A bulk donor with uniaxial chiral spin–orbit coupling, in a Zeeman field

In effective atomic units, H = ½p² + 0.4(σ_xp_x + σ_yp_y) + σ_zp_z − ½σ_z − 1/r, with Pauli matrices σ. Enclose E, the second level with J_z = L_z + σ_z/2 = 1/2, in the 3D continuum.

Bounds are rounded outwards (lower ones down, upper ones up). Gaps and percentages come from the printed numbers.

Without the attraction, H₀ has the lowest band ½p² − √((0.4p_x)² + (0.4p_y)² + (p_z − 0.5)²). At its minimum the spin lies along the field, and the energy is E₀ = −1²/2 − 0.5 = −1.

Giving 0.165p² to the attraction puts its second level in this sector, n = 2, at −0.125/0.33. Then the band of H₀ − 0.165p² starts at −1²/1.34 − 0.5 = −167/134. Together, E ≥ −1.6251.

To prove E ≥ ε, show that H − ε has at most one negative eigenvalue. For a share t of the kinetic energy, write H − ε = [t(p² + λ²)/2 − 1/r] + W. The bracket is diagonal in the Sturmians, which are Coulomb functions with the common exponent λ and ⟨1/r⟩ = 1, here times i^ℓ. Its entries are tλn − 1, with n = radial nodes + ℓ + 1, so only the first few are negative. If W ≥ 0, then W ≥ WP(PWP)⁻¹PW for any projector P (Aronszajn), and with P on a few Sturmians that leaves a finite matrix.

Now P takes all Sturmians with n ≤ N. The upper bound is Rayleigh–Ritz's in the same shells, with its own λ, and both are checked in interval arithmetic.
N | functions | λ | t | lower | upper | gap/binding | seconds, given λ
2 | 4 | 1.4 | 0.27 | −1.45 | −0.62 | 6.2 | 0.01
3 | 9 | 1.4 | 0.21 | −1.34 | −0.86 | 3.6 | 0.01
5 | 25 | 1.2 | 0.17 | −1.225 | −1.054 | 1.3 | 0.01
7 | 49 | 1.2 | 0.132 | −1.174 | −1.107 | 0.50 | 0.02
10 | 100 | 1.2 | 0.11 | −1.1428 | −1.1286 | 0.11 | 0.02
14 | 196 | 1.2 | 0.105 | −1.13542 | −1.13448 | 0.0070 | 0.09
20 | 400 | 1.2 | 0.105 | −1.1349219 | −1.1349136 | 6.2e-5 | 0.4
25 | 625 | 1.2 | 0.105 | −1.13491799 | −1.13491786 | 9.6e-7 | 0.9
The binding energy obeys 0.13491786 ≤ E₀ − E ≤ 0.13491799, and relative gaps use its lower end. The earlier lower bound falls short of the best upper one by 363% (shared kinetic energy).

Keeping only the lowest angular momenta, at N = 14 and the same λ, with t searched afresh:
max ℓ | its weight in ψ at N = 25 (uncertified) | lower | upper
0 | 0.0705 | −1.67 | −0.62
1 | 0.0479 | −1.42 | −0.91
2 | 0.1170 | −1.30 | −1.03
3 | 0.1857 | −1.225 | −1.085
4 | 0.1899 | −1.197 | −1.108

The best Ritz function's moments (uncertified) are ⟨1/r⟩ ≈ 0.270, ⟨r⟩ ≈ 5.45, ⟨σ_xp_x + σ_yp_y⟩ ≈ −0.0541, ⟨σ_zp_z⟩ ≈ −0.987 and ⟨σ_z⟩ ≈ 0.991.

Other levels, bounded the same way:
sector | level | lower | upper | level − E ≥ | ≤
J_z = −1/2 | 1 | −1.13957 | −1.13956 | −0.00466 | −0.00464
J_z = 3/2 | 1 | −1.13645 | −1.13644 | −0.00154 | −0.00152
J_z = −3/2 | 1 | −1.0632 | −1.0609 | 0.0717 | 0.0741
J_z = 1/2 | 1 | −1.53142 | −1.53141 | −0.39651 | −0.39649

Varying the Zeeman field:
Zeeman field | E₀ | binding at least | at most
0 | −0.5 | 0.16328 | 0.16329
0.25 | −0.75 | 0.13812 | 0.13813
0.5 | −1 | 0.13491 | 0.13492
1 | −1.5 | 0.13191 | 0.13193
2 | −2.5 | 0.12942 | 0.12945